A one-dimensional cluster A₂B₂ with contact forces

The real line holds two bosons A of mass 2 and two bosons B of mass 1. H = Σpᵢ²/2mᵢ + Σgᵢⱼδ(xᵢ − xⱼ) over six pairs (ħ = 1), where g(AA) = −4, g(AB) = −4 and g(BB) = 1. Is A₂B₂ stable, and where is the bottom E of its spectrum?

Decimal bounds, including those on the margin of stability, are rounded outwards (lower ones down, upper ones up). Percentages come from the printed bounds.

A pair of reduced mass μ has the cusp exp(−κ|x|), with κ = −μg: κ(AA) = 4 × 1 = 4, κ(AB) = 4 × 2/3 = 8/3 and κ(BB) = −1 × 1/2 = −1/2. So A₂ is bound at −½ × 4 × 4 = −8 and AB is bound at −½ × 8/3 × 4 = −16/3.

Hall–Post: the internal kinetic energy is the sum of the pairs' relative ones with weights (mᵢ + mⱼ)/6, and each weight divides that pair's energy. Dropping the BB repulsion leaves E ≥ −8/(2/3) − 4 × (16/3)/(1/2) = −164/3 ≥ −54.6667.

Barta: E is at least the least Hψ/ψ of any positive ψ. The product ψ of the six cusps cancels every δ, and decays in each gap at the rate a = Σκ of the pairs spanning it. With vᵢ = −∂ᵢ ln ψ/mᵢ, the four orderings up to reflection have
ordering | a | v | Hψ/ψ = −Σ½mv² | probability
AABB | 28/3, 32/3, 29/6 | −14/3, −2/3, 35/6, 29/6 | −196/9 − 4/9 − 1225/72 − 841/72 = −611/12 | 0.2713
ABAB | 28/3, 53/6, 29/6 | −14/3, 1/2, 2, 29/6 | −196/9 − 1/8 − 4 − 841/72 = −451/12 | 0.3276
ABBA | 28/3, 53/6, 28/3 | −14/3, 1/2, −1/2, 14/3 | −196/9 − 1/8 − 1/8 − 196/9 = −1577/36 | 0.0848
BAAB | 29/6, 53/6, 29/6 | −29/6, −2, 2, 29/6 | −841/72 − 4 − 4 − 841/72 = −1129/36 | 0.3163
The least value, in AABB, proves E ≥ −611/12 ≥ −50.9167. The probabilities go as 1/Πa, halved for ABBA and BAAB with no separate mirror image, and averaging with their unrounded values gives E ≤ −39.7602.

The v need not be a gradient. Squaring ∂ᵢ + mᵢvᵢ proves E ≥ −max Σ½mv² whenever the separation speeds of two neighbours, before and after their exchange, add up to at least −2g: 8 for AA, 8 for AB and −2 for BB. The optimum rounds to this, with v reversed and negated in mirror images.
ordering | v | Σ½mv²
AABB | −4.31, −0.31, 5.13, 4.13 | 40.3591
ABAB | −4.66, −0.35, 2.21, 5.23 | 40.3374
ABBA | −4.48, 0.5, −0.5, 4.48 | 40.3908
BAAB | −5.69, −2, 2, 5.69 | 40.3761
In AABB, for instance, AA has 2 × 4 = 8, AB has 5.44 + 2.56 = 8 with ABAB and BB has 2 × (−1) = −2. Hence E ≥ −40.3908.

For an upper bound, let the rate in a gap depend freely on the two groups that it separates: a = 9.1 for A–AB₂, 5.1 for B–A₂B, 10.1 for A₂–B₂ and 9.2 for AB–AB.
ordering | probability | v | Σ½mv² | contacts Σga
AABB | 0.2954 | −4.55, −0.5, 5, 5.1 | 46.46 | −36.4 − 40.4 + 5.1 = −71.7
ABAB | 0.3243 | −4.55, −0.1, 2.05, 5.1 | 37.92 | −36.4 − 36.8 − 20.4 = −93.6
ABBA | 0.0909 | −4.55, −0.1, 0.1, 4.55 | 41.42 | −36.4 + 9.2 − 36.4 = −63.6
BAAB | 0.2894 | −5.1, −2.05, 2.05, 5.1 | 34.42 | −20.4 − 36.8 − 20.4 = −77.6
The unrounded entries give E ≤ −40.0298, and sums of 3, 8 and 24 such functions, with identical particles told apart and then symmetrized, give −40.0977, −40.1527 and −40.1657 (1.4 s).

Against E ≤ −40.1657, relative gaps are 36% for Hall–Post, 27% for Barta and 0.48% for the unrounded v, whose bound is −40.3596 (10 ms). Dropping the BB repulsion lowers that to −42.674. Uncertified, the optimum's multipliers (and the trial state) give probability 0.317 (0.326) to ABAB, 0.331 (0.310) to AABB and 0.260 (0.275) to BAAB, the trial state's three likeliest orderings, while ⟨δ⟩ is 5.37 (5.37) for AA, 3.84 (3.82) for AB and 2.15 (2.27) for BB.

The same bound on the fragments gives thresholds of at least −24.7921 for B + A₂B, −32/3 for AB + AB, at least −9.7979 for A + AB₂ and −8 for A₂ + B₂. So A₂B₂ is stable, by at least 15.3736, or about 38% of |E|.